Three different atoms in a one-dimensional trap

Atoms A, B and C of masses 2, 4 and 3 move on a continuous line, each in a harmonic trap with ħ = ω = 1. Pairs repel by gδ(x − x′), with g(AB) = 2, g(AC) = 2 and g(BC) = 3. E is the third level of even parity of the internal motion, without the centre of mass's ½.

Bounds are rounded outwards (lower ones down, upper ones up). Gaps come from the printed numbers.

In mass-scaled coordinates this is a plane oscillator, where a pair of reduced mass μ makes a δ line of strength γ = g√μ: 2√(4/3) = 2.3094 for AB, 2√(6/5) = 2.1909 for AC and 3√(12/7) = 3.9279 for BC. Each ordering fills a wedge of angle φ, with cos²φ = (4/3) × (6/5)/2² = 2/5 (50.768°) for BAC, cos²φ = (4/3) × (12/7)/4² = 1/7 (67.792°) for ABC and cos²φ = (6/5) × (12/7)/3² = 8/35 (61.439°) for ACB. Free levels are 1, 3, 3, 3, 5, 5, 5, 5, …, and hard cores on all three pairs give 1 + 180°/50.768° in BAC, so 3 ≤ E ≤ 4.546.

In the free states with (2, 0), (1, 1) and (0, 2) quanta along and across AB, √π V = 2.3094 × [[1, 0, 0], [0, 0, 0], [0, 0, 1/2]] + 2.1909 × [[17/50, 0.0693, 9/25], [0.0693, 18/25, 0.2771], [9/25, 0.2771, 11/25]] + 3.9279 × [[19/49, 0.1414, 9/49], [0.1414, 18/49, −0.3888], [9/49, −0.3888, 73/98]] ≈ [[4.577, 0.707, 1.510], [0.707, 3.020, −0.920], [1.510, −0.920, 5.045]], with eigenvalues 2.001, 4.282 and 6.359, so first order estimates 3 + 4.282/√π = 5.416, beyond even the hard-core value.

Weinstein weakens each line by letting it act on only n Hermite modes. With G their free resolvent, each negative eigenvalue of 1/γ + G(ε) is a level lifted above ε. Take ε = 3.36 and the mode exp(−x²/2), which leaves 2.86 for the motion across. On one line G = Γ(−1.18)/2Γ(−0.68) = −0.6542. Between lines √π G = Σⱼ C(2j, j) 4⁻ʲ cos²ʲφ/(2j + 1 − ε):
AB and AC: −1/2.36 − (1/5)/0.36 + (3/50)/1.64 + (1/50)/3.64 + (7/1000)/5.64 + …, so the whole series gives G = −0.5278
AB and BC: −1/2.36 − (1/14)/0.36 + (3/392)/1.64 + (5/5488)/3.64 + 0.000114/5.64 + …, so G = −0.3482
AC and BC: −1/2.36 − (4/35)/0.36 + (24/1225)/1.64 + (32/8575)/3.64 + 0.000746/5.64 + …, so G = −0.4108.
On AB, AC and BC, 1/γ + G = [[0.4330 − 0.6542, −0.5278, −0.3482], [−0.5278, 0.4564 − 0.6542, −0.4108], [−0.3482, −0.4108, 0.2546 − 0.6542]], with eigenvalues −1.13, −0.011 and 0.324. Of four free levels under 3.36, two can stay, so E ≥ 3.36. At 3.41, [[−0.115, −0.484, −0.330], [−0.484, −0.092, −0.384], [−0.330, −0.384, −0.294]] lifts one of four, too few.

Rayleigh–Ritz with polynomials in each wedge's polar coordinates gives upper bounds. Gaps are relative to the shift from 3, about 0.954.
n | trial functions | lower | upper | gap | time
1 | hard cores | 3.36 | 4.55 | 125% | 70 ms
2 | 19 | 3.951 | 4.036 | 8.9% | 0.095 s
4 | 61 | 3.95409 | 3.95420 | 0.012% | 0.13 s
8 | 127 | 3.954161 | 3.954183 | 0.0023% | 0.18 s
16 | 271 | 3.9541762 | 3.9541826 | 0.00067% | 0.37 s
32 | 433 | 3.9541804 | 3.9541826 | 0.00023% | 1.0 s
So 3.9541804 ≤ E ≤ 3.9541826. Eight modes give 3.763 without AB (whose trial ⟨V⟩ is 0.148), 3.885 without AC (whose trial ⟨V⟩ is 0.071) and 3.652 without BC (whose trial ⟨V⟩ is 0.113).

The same methods enclose the other low levels of this symmetry.
level | free | bounds (lower at n = 8) | all cores hard
lowest | 1 | [2.8914, 2.8929] | 1 + 180°/67.792° ≈ 3.655 in ABC
second | 3 | [3.507598, 3.507613] | 1 + 180°/61.439° ≈ 3.930 in ACB
fourth | 3 | [4.7438, 4.7487] | 3 + 180°/67.792° ≈ 5.655 in ABC
fifth | 5 | [5.463557, 5.463589] | 3 + 180°/61.439° ≈ 5.930 in ACB
sixth | 5 | [5.700369, 5.700376] | 1 + 360°/67.792° ≈ 6.310 in ABC

Scaling all couplings:
g(AB), g(AC), g(BC) | lower at n = 16 | upper
0.2, 0.2, 0.3 | 3.2159036 | 3.2159039
1, 1, 1.5 | 3.7058724 | 3.7058734
4, 4, 6 | 4.1610891 | 4.1610962
20, 20, 30 | 4.4453576 | 4.4453581